When does the well (1 − r)²/(1 + r)⁶ first bind in the s wave? Pointwise and averaged bounds

Take H = −∇² − g v(r) (ħ = 1, mass ½) in the continuum in three dimensions, with v(r) = (1 − r)²/(1 + r)⁶. Bound states with ℓ = 0 appear at g = g₁, g₂, …. Write the radial function at zero energy as f/r, and bound g₁ by iterating from f₀ = 1 − 1/(1 + r). Compare the start 1 − 1/(1 + r)², and the case of v multiplied by 1/(1 + r)².

Bounds are rounded outwards (lower ones down, upper ones up), and Temple's parameter ρ is rounded down. Errors and gaps come from the printed numbers.

Let h = Gf be the bounded solution of −h″ = v f with h(0) = 0. G has a positive kernel and eigenvalues 1/gⱼ, so g₁ lies between the extremes of f/Gf for any positive f (Collatz–Wielandt). Put fₙ₊₁ = Gfₙ and y = 1 + r.

v f₀ = 1/y⁴ − 5/y⁵ + 8/y⁶ − 4/y⁷
f₁ = 1/60 − 1/(6y²) + 5/(12y³) − 2/(5y⁴) + 2/(15y⁵)
f₀/f₁ has an interior minimum just above 58.1 at r ≈ 0.072, and has an interior maximum just below 80.1 at r ≈ 1.00.
v f₁ = 1/(60y⁴) − 1/(15y⁵) − 1/(10y⁶) + 13/(12y⁷) − 41/(15y⁸) + 17/(5y⁹) − 32/(15y¹⁰) + 8/(15y¹¹)
f₂ = 1/3780 − 1/(360y²) + 1/(180y³) + 1/(200y⁴) − 13/(360y⁵) + 41/(630y⁶) − 17/(280y⁷) + 4/(135y⁸) − 4/(675y⁹)
f₁/f₂ has its minimum, from the slopes, (1/60)/(1/3780) = 63 at r = 0, and has an interior maximum just below 65.6 at r ≈ 1.00.
v f₂ = 1/(3780y⁴) − 1/(945y⁵) − 13/(7560y⁶) + 1/(60y⁷) − 17/(600y⁸) − 61/(1800y⁹) + 241/(1050y¹⁰) − 391/(840y¹¹) + 1007/(1890y¹²) − 1157/(3150y¹³) + 32/(225y¹⁴) − 16/(675y¹⁵)
f₃ = 107/25945920 − 1/(22680y²) + 1/(11340y³) + 13/(151200y⁴) − 1/(1800y⁵) + 17/(25200y⁶) + 61/(100800y⁷) − 241/(75600y⁸) + 391/(75600y⁹) − 1007/(207900y¹⁰) + 1157/(415800y¹¹) − 8/(8775y¹²) + 8/(61425y¹³)
f₂/f₃ has its minimum, from the slopes, (1/3780)/(107/25945920) = 6864/107 ≈ 64.150 at r = 0, and has an interior maximum just below 64.56 at r ≈ 1.00.

G is symmetric, so aᵢ₊ⱼ = ∫₀^∞ v fᵢ fⱼ dr depends only on i + j, and each aₖ/aₖ₊₁ is a Rayleigh quotient above g₁.
a₀ = 1/3 − 3/2 + 13/5 − 2 + 4/7 = 1/210 ≈ 0.004761905
a₁ = 1/180 − 1/48 − 1/150 + 71/360 − 229/420 + 23/30 − 83/135 + 4/15 − 8/165 = 61/831600 ≈ 0.00007335257, a₀/a₁ = 3960/61 ≈ 64.91803
a₂ = 41/36036000 ≈ 1.137751×10⁻⁶, a₁/a₂ = 7930/123 ≈ 64.47154
a₃ ≈ 1.7663196×10⁻⁸, a₂/a₃ = 30035124/466285 ≈ 64.41366
a₄ ≈ 2.7425069×10⁻¹⁰, a₃/a₄ = 6434733/99910 ≈ 64.40529

Temple's inequality needs a number ρ ≤ g₂. Here Tr G = ∫ r v dr = 1/30 ≈ 0.033333, so g₁ ≤ a₁/a₂ ≤ 64.48 gives g₂ ≥ 1/(1/30 − 1/64.48) ≥ 56.1, which is no use, being below g₁. Likewise Tr G² = 1/3150 ≈ 0.00031746 gives g₂ ≥ 114. With ρ = 114, g₁ ≥ (ρaₖ₊₁ − aₖ)/(ρaₖ₊₂ − aₖ₊₁) if the numerator is positive, and k = 0 gives about 0.00360029/0.0000563511. The row for fₙ gives the extremes of fₙ₋₁/fₙ, and then Temple's lower and Rayleigh's upper bound from the unrounded moments up to a₂ₙ, each pair with its relative gap.

iterate | least ratio | greatest | gap/g₁ | Temple | Rayleigh | gap/g₁
f₁ | 58.1 | 80.1 | 34% | 63.89 | 64.472 | 0.90%
f₂ | 63.0 | 65.6 | 4.0% | 64.3944 | 64.4053 | 0.017%
f₃ | 64.14 | 64.56 | 0.65% | 64.40360 | 64.403849 | 0.00039%

A validated node count gives 64.4038139 < g₁ < 64.4038140, and g₂ ≈ 123.7. Measured from the middle of that interval, the last step divided the least ratio's error by 5.3 and Rayleigh's by 42.

Starting instead from f₀ = 1 − 1/(1 + r)²:
v f₀ = 1/y⁴ − 4/y⁵ + 3/y⁶ + 4/y⁷ − 4/y⁸
f₁ = 3/140 − 1/(6y²) + 1/(3y³) − 3/(20y⁴) − 2/(15y⁵) + 2/(21y⁶)
f₀/f₁ has its minimum 1/(3/140) = 140/3 ≈ 46.667 at r = ∞, and has an interior maximum just below 80.5 at r ≈ 0.86.
v f₁ = 3/(140y⁴) − 3/(35y⁵) − 17/(210y⁶) + 1/y⁷ − 43/(20y⁸) + 9/(5y⁹) + 1/(35y¹⁰) − 32/(35y¹¹) + 8/(21y¹²)
f₂ = 17/46200 − 1/(280y²) + 1/(140y³) + 17/(4200y⁴) − 1/(30y⁵) + 43/(840y⁶) − 9/(280y⁷) − 1/(2520y⁸) + 16/(1575y⁹) − 4/(1155y¹⁰)
f₁/f₂ has its minimum (3/140)/(17/46200) = 990/17 ≈ 58.235 at r = ∞, and has an interior maximum just below 67.5 at r ≈ 0.32.
a₀ = 1/3 − 1 + 2/5 + 4/3 − 1 − 1/2 + 4/9 = 1/90 ≈ 0.01111111
a₁ = 1061/6306300 ≈ 0.0001682445, a₀/a₁ = 70070/1061 ≈ 66.04147
a₂ = 16633/6432426000 ≈ 2.585805×10⁻⁶, a₁/a₂ = 1082220/16633 ≈ 65.06463
So a₁/a₂ gives g₁ ≤ 65.07, an error of 1.0% instead of 0.11%, and f₁/f₂ lies between 58.2 and 67.5, a gap of 14% instead of 4.0%.

For v multiplied by 1/(1 + r)², from f₀ = 1 − 1/(1 + r):
v f₀ = 1/y⁶ − 5/y⁷ + 8/y⁸ − 4/y⁹
f₁ = 1/420 − 1/(20y⁴) + 1/(6y⁵) − 4/(21y⁶) + 1/(14y⁷)
f₀/f₁ has an interior minimum just above 103 at r ≈ 0.036, and has its maximum 1/(1/420) = 420 at r = ∞.
v f₁ = 1/(420y⁶) − 1/(105y⁷) + 1/(105y⁸) − 1/(20y¹⁰) + 11/(30y¹¹) − 37/(35y¹²) + 3/(2y¹³) − 22/(21y¹⁴) + 2/(7y¹⁵)
f₂ = 2357/151351200 − 1/(8400y⁴) + 1/(3150y⁵) − 1/(4410y⁶) + 1/(1440y⁸) − 11/(2700y⁹) + 37/(3850y¹⁰) − 1/(88y¹¹) + 11/(1638y¹²) − 1/(637y¹³)
f₁/f₂ has its minimum, from the slopes, (1/105)/(331/4204200) = 40040/331 ≈ 120.97 at r = 0, and has its maximum (1/420)/(2357/151351200) = 360360/2357 ≈ 152.89 at r = ∞.
a₀ = 1/5 − 1 + 13/7 − 3/2 + 4/9 = 1/630 ≈ 0.001587302
a₁ = 73/6306300 ≈ 0.00001157573, a₀/a₁ = 10010/73 ≈ 137.1233
a₂ ≈ 8.950959×10⁻⁸, a₁/a₂ = 118838160/918919 ≈ 129.3239
a₃ ≈ 6.978807×10⁻¹⁰, a₂/a₃ ≈ 128.2592
a₄ ≈ 5.448570×10⁻¹², a₃/a₄ ≈ 128.0851
Tr G = 1/84 ≈ 0.011905 and g₁ ≤ a₁/a₂ ≤ 129.4 allow ρ = 239. Temple's quotient at f₂ is about (7.72839×10⁻⁸)/(6.04328×10⁻¹⁰), so the moments give 127.88 ≤ g₁ ≤ 128.086, while f₁/f₂ lies between 120.9 and 153. These gaps are 0.16% and 25% of the node count's g₁ ≈ 128.0.